Diamagnetism and the Landau bound combined

(a) A particle in the plane has H = Π² + V, where Π = p − A and ħ = 2m = 1. The field curl A is B = 3r/2 + 2, and V = 4r⁴ + r². Enclose its lowest energy E₀ over all angular momenta.
(b) As in (a), with V = 4r⁴ + 2r².
(c) As in (a), with V = 4r⁴ + 3r².

Bounds are rounded outwards (lower ones down, upper ones up). Gaps and percentages come from the rounded numbers as printed.

(a) As [Π₁, Π₂] = iB, Π² − B is a square. By the diamagnetic inequality also Π² ≥ div W − W² for any radial field W, with div W = W′ + W/r. Mixing them in shares θ and 1 − θ gives H ≥ U = V + θB + (1 − θ)(div W − W²).

θ = 1 has U = 4r⁴ + r² + 3r/2 + 2, and so E₀ ≥ 2.

θ = 0 with W = r²/2 + 2r has
  U = 4r⁴ + r² + (−r⁴/4 − 2r³ − 4r² + 3r/2 + 4) = 15r⁴/4 − 2r³ − 3r² + 3r/2 + 4
  U − 151/40 = 15r⁴/4 − 2r³ − 3r² + 3r/2 + 9/40 = (r − 3/4)²(15r²/4 + 29r/8 + 43/192) + (5/48)(r − 39/40)² ≥ 0
so E₀ ≥ 151/40 > 3.77.

θ = 1/4 with W = 3r²/4 + 9r/4 has
  U = 4r⁴ + r² + (1/4)(3r/2 + 2) + (3/4)(−9r⁴/16 − 27r³/8 − 81r²/16 + 9r/4 + 9/2) = 229r⁴/64 − 81r³/32 − 179r²/64 + 33r/16 + 31/8
  U − 23/6 = r(r − 4/5)²(229r/64 + 511/160) + 37r²/1600 + 37r/2000 + 1/24 ≥ 0
so E₀ ≥ 23/6 > 3.83.

Upper bound. Take A azimuthal, of size r²/2 + r. Radial states see the potential 17r⁴/4 + r³ + 2r². The state ψ = e^(−a²r²/2) has ⟨rⁿ⁺²⟩/⟨rⁿ⟩ = (n + 2)/(2a²) and ⟨r⟩ = √π/(2a), and kinetic energy a². So ⟨H⟩ = a² + 17/(2a⁴) + 3√π/(4a³) + 2/a², which has a minimum near a = 1.73, and a = 5/3 gives E₀ ≤ 25/9 + 1377/1250 + 81√π/500 + 18/25 < 4.89.

So 3.83 ≤ E₀ ≤ 4.89, a gap of 29% of ⟨Π²⟩ (3.61). Numerically (uncertified) E₀ ≈ 4.830. On the same scale the lower bounds 2.00, 3.77 and 3.83 miss it by 78%, 29% and 28%, and the upper by 1.7%.

(b) θ = 1 has U = 4r⁴ + 2r² + 3r/2 + 2, and so E₀ ≥ 2.

θ = 0 with W = 2r²/5 + 11r/5 has
  U = 4r⁴ + 2r² + (−4r⁴/25 − 44r³/25 − 121r²/25 + 6r/5 + 22/5) = 96r⁴/25 − 44r³/25 − 71r²/25 + 6r/5 + 22/5
  U − 41/10 = r(r − 3/4)²(96r/25 + 4) + (r − 21/40)² + 39/1600 ≥ 0
so E₀ ≥ 41/10 = 4.1.

θ = 1/4 with W = r²/2 + 5r/2 has
  U = 4r⁴ + 2r² + (1/4)(3r/2 + 2) + (3/4)(−r⁴/4 − 5r³/2 − 25r²/4 + 3r/2 + 5) = 61r⁴/16 − 15r³/8 − 43r²/16 + 3r/2 + 17/4
  U − 17/4 = 61r⁴/16 − 15r³/8 − 43r²/16 + 3r/2 = r(r − 2/3)²(61r/16 + 53/24) + r(r − 23/32)² + 53r/27648 ≥ 0
so E₀ ≥ 17/4 = 4.25.

Upper bound. Take A azimuthal, of size r²/2 + r. Radial states see the potential 17r⁴/4 + r³ + 3r². The state ψ = e^(−a²r²/2) has ⟨rⁿ⁺²⟩/⟨rⁿ⟩ = (n + 2)/(2a²) and ⟨r⟩ = √π/(2a), and kinetic energy a². So ⟨H⟩ = a² + 17/(2a⁴) + 3√π/(4a³) + 3/a², which has a minimum near a = 1.76, and a = 7/4 gives E₀ ≤ 49/16 + 2176/2401 + 48√π/343 + 48/49 < 5.197.

So 4.250 ≤ E₀ ≤ 5.197, a gap of 26% of ⟨Π²⟩ (3.70). Numerically (uncertified) E₀ ≈ 5.1653. On the same scale the lower bounds 2.000, 4.100 and 4.250 miss it by 86%, 29% and 25%, and the upper by 0.86%.

(c) θ = 1 has U = 4r⁴ + 3r² + 3r/2 + 2, and so E₀ ≥ 2.

θ = 0 with W = r²/3 + 7r/3 has
  U = 4r⁴ + 3r² + (−r⁴/9 − 14r³/9 − 49r²/9 + r + 14/3) = 35r⁴/9 − 14r³/9 − 22r²/9 + r + 14/3
  U − 9/2 = 35r⁴/9 − 14r³/9 − 22r²/9 + r + 1/6 = r(r − 2/3)²(35r/9 + 98/27) + (2/3)(r − 1/2)² + 13r/243 ≥ 0
so E₀ ≥ 9/2 = 4.5.

θ = 1/4 with W = r²/2 + 11r/4 has
  U = 4r⁴ + 3r² + (1/4)(3r/2 + 2) + (3/4)(−r⁴/4 − 11r³/4 − 121r²/16 + 3r/2 + 11/2) = 61r⁴/16 − 33r³/16 − 171r²/64 + 3r/2 + 37/8
  U − 73/16 = r(r − 7/10)²(61r/16 + 131/40) + (9/200)(r − 7/6)² + r/4000 + 1/800 ≥ 0
so E₀ ≥ 73/16 > 4.562.

Upper bound. Take A azimuthal, of size r²/2 + r. Radial states see the potential 17r⁴/4 + r³ + 4r². The state ψ = e^(−a²r²/2) has ⟨rⁿ⁺²⟩/⟨rⁿ⟩ = (n + 2)/(2a²) and ⟨r⟩ = √π/(2a), and kinetic energy a². So ⟨H⟩ = a² + 17/(2a⁴) + 3√π/(4a³) + 4/a², which has a minimum near a = 1.80, and a = 7/4 gives E₀ ≤ 49/16 + 2176/2401 + 48√π/343 + 64/49 < 5.523.

So 4.562 ≤ E₀ ≤ 5.523, a gap of 25% of ⟨Π²⟩ (3.79). Numerically (uncertified) E₀ ≈ 5.4865. On the same scale the lower bounds 2.000, 4.500 and 4.562 miss it by 92%, 26% and 24%, and the upper by 0.96%.